Barta's bound for the Heisenberg model on an 11-site fragment of the square lattice

For 11 spins 1/2, H = Σ Sᵢ·Sⱼ over 14 bonds: 1–2, 1–4, 2–3, 2–5, 3–6, 4–5, 4–8, 5–6, 5–9, 6–10, 7–8, 8–9, 9–10, 10–11. Bound the lowest energy E with total Sᶻ = 1/2, and the step from E to the lowest energy with Sᶻ = 3/2.

Bounds are rounded outwards (lower ones down, upper ones up) unless marked “about”. Errors and the step's range come from the printed bounds.

Rotating the sublattice {1,3,5,8,10} by π about z (Marshall) makes every exchange element −1/2, so E ≥ min Hψ/ψ for any ψ > 0 on the 462 configurations with 5 spins down. By Lieb–Mattis the ground state has spin (6 − 5)/2 = 1/2, so E is its energy. If a counts antiparallel bonds, ψ = 1 has Hψ/ψ = 3.5 − a. As a is at most 14 and averages 14×2×5×6/(11×10) = 84/11, −10.5 ≤ E ≤ −4.136.

Take ψ = tᵃ with t = 1.29. Exchanging an antiparallel bond's spins adds −½t^(the change in a) to the diagonal energy. The worst configuration at each a:
a | configurations | down spins of the worst | Hψ/ψ
14 | 1 | {1,3,5,8,10} | −3.5 − ½(2t⁻² + 4t⁻³ + 4t⁻⁴ + 4t⁻⁵) ≥ −6.315
13 | 2 | {2,4,6,7,9} | −3 − ½(3t⁻² + 4t⁻³ + 2t⁻⁴ + 4t⁻⁵) ≥ −5.755
12 | 2 | {1,3,5,7,10} | −2.5 − ½(t² + t⁻¹ + 2t⁻² + 5t⁻³ + t⁻⁴ + 2t⁻⁵) ≥ −5.946
11 | 21 | {2,4,6,8,10} | −2 − ½(4 + 4t⁻¹ + 3t⁻³) ≥ −6.250
10 | 35 | {2,4,5,7,10} | −1.5 − ½(3t + 2 + 2t⁻¹ + 3t⁻²) ≥ −6.112
9 | 68 | {1,3,8,9,10} | −1 − ½(t⁵ + 4 + 4t⁻¹) ≥ −6.337
8 | 116 | {4,5,6,7,10} | −0.5 − ½(2t³ + 2t + 4) ≥ −5.937
7 | 98 | {1,3,6,7,10} | −½(t⁵ + 2t² + 2t + 1 + t⁻¹) ≥ −5.628
6 | 74 | {2,4,5,8,9} | 0.5 − ½(t⁵ + t⁴ + t² + 2t + t⁻¹) ≥ −5.181
5 | 34 | {1,2,3,7,11} | 1 − ½(t⁵ + 2t³ + 2t²) ≥ −4.597
4 | 10 | {1,4,7,8,11} | 1.5 − ½(t⁵ + t⁴ + t³ + t²) ≥ −3.577
3 | 1 | {7…11} | 2 − ½(t⁵ + 2t⁴) ≥ −2.556
So E ≥ −6.337. Raising t worsens the row a = 9, and lowering it a = 14. Numerically, those values of a hold 15% and 20% of the true state's weight.

For comparison, H is the sum of the stars of 2, 3 and 4 bonds around {1,3,5,8,10}, with the minima −(2 + 2)/4, −(3 + 2)/4 and −(4 + 2)/4, so E ≥ −2×1 − 2×1.25 − 1.5 = −6.

The eigenvector certifies −5.52607 ≤ E ≤ −5.52606. Barta's and Rayleigh's bounds, each optimized, with parameters counted after symmetry and errors relative to that upper end:
  tᵃ (1 parameter): −6.328 (15%) and −5.269 (4.7%)
  a factor per bond and site (14 parameters): −5.849 (5.8%) and −5.437 (1.6%)
  + pairs at distance 2 (25 parameters): −5.783 (4.6%) and −5.480 (0.83%)
  + all pairs (30 parameters, 0.1 s): −5.723 (3.6%) and −5.494 (0.58%)
Rayleigh's best t is about 1.425, and at its unrounded value Barta's bound is about −7.3.

With 4 spins down, such functions give [−5.086, −4.879]. So by them alone the step lies between −5.086 + 5.494 = 0.408 and −4.879 + 5.723 = 0.844. That sector's eigenvector certifies [−4.89323, −4.89322], and the two eigenvectors narrow the difference to [0.63283, 0.63285].